Gap of a frustration-free condensate with 4 modes

N bosons with annihilators a, b, c, d have the Hamiltonian H/N, where H = 3B₁†B₁ + B₂†B₂ + B₃†B₃ + 2B₄†B₄ + 2B₅†B₅ and
B₁ = ab − b²
B₂ = ac − ad
B₃ = ad − bc
B₄ = ad − bd
B₅ = cd − d²
Bound the least nonzero level Δ as N → ∞.

All bounds are rounded outwards (lower ones down, upper ones up). The percentage width comes from the printed bounds.

H is a sum of positive terms hᵢⱼ, one for each pair of particles. On monomials in the creation operators it acts by differentiation, and is an integer matrix. It conserves n(c) + n(d). Two particles: H = [[3,−6], [−3,6]] on ab,b²; H = [[1,−1,0,0], [−1,4,−1,−2], [0,−1,1,0], [0,−2,0,2]] on ac,ad,bc,bd; H = [[2,−4], [−2,4]] on cd,d²; and H = 0 on any other pair. So a pair term has norm 9.

Upper bounds. A condensate φ on which every B vanishes has zero energy. Move one boson to an eigenvector of the weighted sum of ∇B∇Bᵀ/|φ|². That state is an eigenstate of H/N up to an error of order 1/√N, so each nonzero eigenvalue x is at least Δ. A search for condensates with low x gave these examples. By amplitudes a:b:c:d,
1:0:0:0 has [[0,0,0,0], [0,3,0,0], [0,0,1,−1], [0,0,−1,4]], x(x − 3)(x² − 5x + 3) = 0, so Δ ≤ (5 − √13)/2 ≤ 0.69723.
0:0:1:0 has [[1,0,0,0], [0,1,0,0], [0,0,0,0], [0,0,0,2]], x(x − 1)²(x − 2) = 0, so Δ ≤ 1.
1:1:0:0 has [[3,−3,0,0], [−3,3,0,0], [0,0,2,−2], [0,0,−2,2]]/2, x²(x − 2)(x − 3) = 0, so Δ ≤ 2.
0:0:1:1 has [[3,−3,0,0], [−3,3,0,0], [0,0,2,−2], [0,0,−2,2]]/2, x²(x − 2)(x − 3) = 0, so Δ ≤ 2.
1:1:1:1 has [[6,−6,−1,1], [−6,6,1,−1], [−1,1,4,−4], [1,−1,−4,4]]/4, x²(4x² − 20x + 23) = 0, so Δ ≤ (5 − √2)/2 ≤ 1.793.
1:1:2:2 has [[15,−15,−2,2], [−15,15,2,−2], [−2,2,10,−10], [2,−2,−10,10]]/10, x²(25x² − 125x + 146) = 0, so Δ ≤ (25 − √41)/10 ≤ 1.860.

Lower bounds. H² sums products of pair terms that coincide (≥ 0), share one particle (T) or are disjoint (R ≥ 0). If T + tR ≥ κH for n particles and some fixed t, averaging over the n-subsets of N particles gives T + tR(n − 3)/(N − 3) ≥ κH(N − 2)/(n − 2). For large N the left side is at most H², so Δ ≥ κ/(n − 2). For n = 3, κ is the least generalized eigenvalue away from the zero mode. On the classes of connected states on which H acts:
a²b,ab²,b³: H = [[6,−6,0], [−6,12,−18], [0,−6,18]], T = [[18,−54,108], [−54,180,−378], [36,−126,270]], κ² − 18κ + 9 = 0, κ = 9 − 6√2
a²c,a²d,abc,abd,b²c,b²d: H = [[2,−2,0,0,0,0], [−2,8,−1,−2,0,0], [0,−2,5,−1,−6,0], [0,−4,−1,9,−2,−10], [0,0,−3,−1,8,0], [0,0,0,−5,0,10]], T = [[4,−10,1,2,0,0], [−10,34,−6,−21,10,20], [2,−12,15,−1,−24,6], [4,−42,−1,85,−18,−112], [0,10,−12,−9,26,6], [0,20,3,−56,6,80]], 145κ⁵ − 2625κ⁴ + 14444κ³ − 29374κ² + 18343κ − 1509 = 0, κ = 0.09648
ac²,acd,ad²,bc²,bcd,bd²: H = [[2,−1,0,0,0,0], [−2,7,−6,−2,−2,0], [0,−3,12,0,−1,−4], [0,−1,0,2,0,0], [0,−2,−2,0,5,−4], [0,0,−4,0,−2,8]], T = [[2,−4,6,0,0,0], [−8,39,−76,−8,−7,28], [6,−38,112,6,2,−52], [0,−4,6,2,0,0], [0,−7,4,0,17,−24], [0,14,−52,0,−12,48]], (κ − 1)(16κ⁴ − 267κ³ + 1188κ² − 1490κ − 77) = 0, κ = −0.04969
c²d,cd²,d³: H = [[4,−4,0], [−4,8,−12], [0,−4,12]], T = [[8,−24,48], [−24,80,−168], [16,−56,120]], κ² − 12κ + 4 = 0, κ = 6 − 4√2
That proves nothing.
For n = 4, t = 1, κ is the least generalized eigenvalue away from the zero mode. On the classes of connected states on which H acts:
a³b,a²b²,ab³,b⁴: H = [[9,−6,0,0], [−9,18,−18,0], [0,−12,27,−36], [0,0,−9,36]], T + R = [[54,−108,108,0], [−162,432,−648,648], [108,−432,1026,−1944], [0,108,−486,1296]], (κ − 18)(κ² − 45κ + 54) = 0, κ = (45 − 3√201)/2
the 8 states connected to a³c: κ = 0.4243
the 9 states connected to a²c²: κ = 1.357
the 8 states connected to ac³: κ = 0.1947
c³d,c²d²,cd³,d⁴: H = [[6,−4,0,0], [−6,12,−12,0], [0,−8,18,−24], [0,0,−6,24]], T + R = [[24,−48,48,0], [−72,192,−288,288], [48,−192,456,−864], [0,48,−216,576]], (κ − 12)(κ² − 30κ + 24) = 0, κ = 15 − √201
So Δ ≥ 0.0973.

Lower bounds on Δ as n grows. Knabe's version uses only the n-particle gap ε and the pair term's norm, and the other columns are κ/(n − 2):
n | largest matrix | gap ε of H ≥ | Knabe (ε − 9)/(n − 2) | t = 0 | t = 1 | t = 100 | seconds
3 | 6 | 1.684 | none | fails (≈ −0.050) | fails (≈ −0.050) | fails (≈ −0.050) | 0.02
4 | 9 | 2.258 | none | 0.0381 | 0.0973 | 0.426 | 0.05
5 | 12 | 2.846 | none | 0.0979 | 0.211 | 0.573 | 0.06
7 | 20 | 4.108 | none | 0.176 | 0.388 | 0.668 | 0.08
10 | 36 | 6.142 | none | 0.246 | 0.557 | 0.6922 | 0.1
15 | 72 | 9.633 | 0.0486 | 0.306 | 0.628 | 0.6957 | 0.3
25 | 182 | 16.62 | 0.331 | 0.342 | 0.663 | 0.69649 | 2

So 0.69649 ≤ Δ ≤ 0.69723, a width of 0.11% of the upper bound. A worst state (uncertified) at n = 25, t = 100 has mean composition 96:≈0:4:<1%, against 100:0:0:0% for the best condensate above.